Quenched free energy of a disordered hard-core gas on a chain

No two neighbouring sites of an infinite chain may both be occupied. A step adds a site, with weight u if occupied or v if empty. Steps are independently of type A with v = 6 or B with v = 4, equally likely, and u = 1 throughout. Bound γ = lim ⟨ln Z⟩/N = −βf per step.

Bounds are rounded outwards (lower ones down, upper ones up), as are the least and greatest ratios below. Gaps come from the printed numbers.

The state is the last site, empty or occupied. From the old state (row) to the new (column), the transfer matrices are A = [6 1; 6 0] and B = [4 1; 4 0].

By Jensen, averaging Z itself bounds γ from above: (1/2)A + (1/2)B = [5 1; 5 0] has the characteristic polynomial λ² − 5λ − 5 and top eigenvalue (5 + 3√5)/2 ≈ 5.8541, so γ ≤ 1.7672. Multiplying each type's matrix by some c > 0 only adds ⟨ln c⟩ to γ, but can improve this annealed bound (Morita). Annealing shifts the types' frequencies to 0.587 and 0.413, and c = (5, 7) counters that. It gives [29 6; 29 0], with eigenvalue (29 + √1537)/2 ≈ 34.1023, and subtracting (1/2) ln 5 + (1/2) ln 7 leaves γ ≤ 1.7517. Such weights on runs of 2, 3 and 4 steps give 1.7516560, 1.7516560 and 1.7516560. From below, ln Z is convex in the entries' logarithms, so each entry may be replaced by its geometric mean: [4.898979 1; 4.898979 0] has eigenvalue 5.7508, and γ ≥ 1.7493.

End the product of matrices with the column e = (4, 3), which doesn't change γ. A step M after the k steps W multiplies Z by a weighted mean of the ratios of WMe's components to We's, whatever came earlier. So the mean logarithms of the least and greatest ratio bound γ.
k = 0: Ae = (27, 24): 27/4 to 8; Be = (19, 16): 19/4 to 16/3. So (1/2) ln(27/4) + (1/2) ln(19/4) ≤ γ ≤ (1/2) ln 8 + (1/2) ln(16/3), or 1.733 ≤ γ ≤ 1.877.
k = 1: AAe = (186, 162): 27/4 to 62/9; ABe = (130, 114): 19/4 to 130/27; BAe = (132, 108): 27/4 to 132/19; BBe = (92, 76): 19/4 to 92/19. So (1/2) ln(27/4) + (1/2) ln(19/4) ≤ γ ≤ (1/4) ln(62/9) + (1/4) ln(130/27) + (1/4) ln(132/19) + (1/4) ln(92/19), or 1.733 ≤ γ ≤ 1.755.
k = 2: AAAe = (1278, 1116): 213/31 to 62/9; AABe = (894, 780): 149/31 to 130/27; ABAe = (900, 792): 90/13 to 132/19; ABBe = (628, 552): 314/65 to 92/19; BAAe = (906, 744): 151/22 to 62/9; BABe = (634, 520): 317/66 to 130/27; BBAe = (636, 528): 159/23 to 132/19; BBBe = (444, 368): 111/23 to 92/19. So 1.7512 ≤ γ ≤ 1.7544.
k = 3: AAAAe = (8784, 7668): 213/31 to 488/71; AAABe = (6144, 5364): 149/31 to 4.808; AABAe = (6192, 5400): 90/13 to 6.927; AABBe = (4320, 3768): 314/65 to 720/149; ABAAe = (6180, 5436): 151/22 to 103/15; ABABe = (4324, 3804): 317/66 to 4.805; ABBAe = (4344, 3816): 159/23 to 6.918; ABBBe = (3032, 2664): 111/23 to 758/157; BAAAe = (6228, 5112): 213/31 to 6.875; BAABe = (4356, 3576): 149/31 to 726/151; BABAe = (4392, 3600): 90/13 to 6.928; BABBe = (3064, 2512): 314/65 to 4.833; BBAAe = (4368, 3624): 151/22 to 364/53; BBABe = (3056, 2536): 317/66 to 764/159; BBBAe = (3072, 2544): 159/23 to 256/37; BBBBe = (2144, 1776): 111/23 to 536/111. The unrounded ratios give 1.75125 ≤ γ ≤ 1.75172.

Gaps are relative to the plain annealed bound's excess over the last row's midpoint, 0.0155.
k | sequences | γ ≥ | γ ≤ | gap | time
3 | 16 | 1.75125 | 1.75172 | 3.0% | <0.01 s
4 | 32 | 1.751647 | 1.751716 | 0.45% | <0.01 s
5 | 64 | 1.751647 | 1.751658 | 0.071% | <0.01 s
6 | 128 | 1.7516557 | 1.7516573 | 0.010% | <0.01 s
7 | 256 | 1.75165571 | 1.75165595 | 0.0015% | <0.01 s

The periodic chain AB = [28 6; 24 6] grows at 1.7525 per step, above γ. Long pure stretches, with eigenvalues 3 + √15 and 2 + 2√2, give 1.7511, below γ.